O(3) quantum rotors on the simple cubic lattice

Each site of the infinite simple cubic lattice has a unit vector n with 3 components, whose squared angular momentum L² has levels l(l + 1). A site has 6 neighbours.
H = ½ Σ L_i² − 0.2 Σ_⟨ij⟩ n_i·n_j.
Bound the ground-state energy per site, e.

Bounds are rounded outwards (lower ones down, upper ones up). Gaps come from the printed bounds.

Write the coupling as −0.6n·γn, where the matrix γ has 1/6 on bonds. Then −1 ≤ γ ≤ 1, and dropping L² gives e ≥ −0.6. Next give each bond the share |γ_ij| of its ends' kinetic energy. Its ground state is rotation invariant, and there it is |γ_ij| times the pendulum L² − 1.2 cos θ, with cos θ = n_i·n_j, which is tridiagonal on the zonal harmonics C_l, since cos θ C_l = ((l + 1)C_(l+1) + l C_(l−1))/(2l + 1). Its off-diagonal entries are negative, so putting any positive numbers in place of the C_l bounds it by the least ratio of a row's value to its C_l. Successive ratios C_l/C_(l−1) = 0.186, 0.0873, 1, 1, … give at least −0.2235. The shares add up to ½ per site, so e ≥ −0.112.

Completing a square gives L_i² ≥ div F_i − F_i² for any tangent field F_i. For a matrix B = b(γ), let F_i be the part of (Bn)_i tangent to the sphere, and s = n_i·(Bn)_i. Then L_i² ≥ 2(B_ii − s) + s² − (Bn)_i², and s² − 2s ≥ −1. What is left of H is a quadratic form in unit vectors, which its extreme eigenvalue bounds, so
e ≥ tr b − 1/2 − ½ max(b² + 1.2γ),
with the trace taken per site and the maximum over −1 ≤ γ ≤ 1. Closed walks give tr γ² = 6/6² = 1/6, tr γ⁴ = 90/6⁴ and tr γ⁶ = 1860/6⁶, while tr γ = tr γ³ = tr γ⁵ = 0.
b = 1.205 − 0.498γ has tr b = 1.205 and b² + 1.2γ = 1.452025 − 0.00018γ + 0.248004γ² ≤ 1.7003, so e ≥ −0.146.
b = 1.178 − 0.541γ − 0.196γ² has tr b ≈ 1.14533 and b² + 1.2γ = 1.387684 − 0.074596γ − 0.169095γ² + 0.212072γ³ + 0.038416γ⁴ ≤ 1.3945, so e ≥ −0.052.
b = 1.157 − 0.519γ − 0.175γ² − 0.092γ³ has tr b ≈ 1.12783 and b² + 1.2γ = 1.338649 − 0.000966γ − 0.135589γ² − 0.031238γ³ + 0.126121γ⁴ + 0.0322γ⁵ + 0.008464γ⁶ ≤ 1.3387, so e ≥ −0.042.
The spherical model's b = √(1.2187 − 1.2γ) has tr b ≥ 1.0771 by Gauss quadrature, so e ≥ −0.033.

From above, independent rotors with |ψ|² = exp(κ cos θ) have ⟨cos θ⟩ = m(κ) = coth κ − 1/κ and energy ¼κm − 0.6m². No κ that was tried goes below 0. Let h = 1.2γn. The Jastrow state |ψ|² = exp(½β Σ n·h) has, by parts, the energy (¼β − ½)⟨n·h⟩. Take β = 0.92. Given the neighbours, n·h has the mean |h|m(β|h|). As m(x)/x falls, |h| ≤ 1.2, and ⟨h²⟩ ≥ 0.24 by Griffiths' inequality, ⟨n·h⟩ ≥ 0.2m(1.104) ≥ 0.06823, and e ≤ −0.018. If |ψ|² is the distribution of the directions of correlated Gaussian vectors, the bound is only −0.014.

The table collects the lower bounds, by the degree of b. Gaps to −0.018 are relative to the best trial state's |e|, 0.018.
method | e ≥ | gap | seconds
single bonds | −0.112 | 522% | –
degree 1 | −0.146 | 711% | 0.007
degree 2 | −0.052 | 189% | 0.005
degree 3 | −0.042 | 133% | 0.007
degree 5 | −0.035 | 94% | 0.01
degree 8 | −0.033 | 83% | 0.05
square root | −0.033 | 83% | 0.09
So −0.033 ≤ e ≤ −0.018. Second-order perturbation theory gives −(3 × 0.04)/6 ≈ −0.020, which isn't excluded. Spin waves give −0.6 + 1.068 ≈ 0.47, above a trial state.
The structure factor S(k) averages to n² = 1 over the zone. For k ≠ 0, reflection positivity caps each component's susceptibility at 1/ε, with ε = 1.2(1 − γ(k)), and its double commutator with H is 2/3. So S(k) ≤ ½√(6/ε), whose average is at most ½√6 × 1.02. That is 1.25, which doesn't prove long-range order.

With N components, the coupling scaled as N(N − 1), and the better lower bound's gap relative to the size of the upper bound:
N | factor | e ≥ (bonds) | e ≥ (square root) | e ≤ | state | gap
2 | 1/3 | −0.0377 | −0.0168 | −0.0062 | Jastrow | 171%
5 | 10/3 | −0.3660 | −0.0871 | −0.0606 | Jastrow | 44%
9 | 12 | −1.306 | −0.280 | −0.219 | Gaussian | 28%
16 | 40 | −4.326 | −0.880 | −0.770 | Gaussian | 14%
32 | 496/3 | −17.778 | −3.510 | −3.286 | Gaussian | 6.8%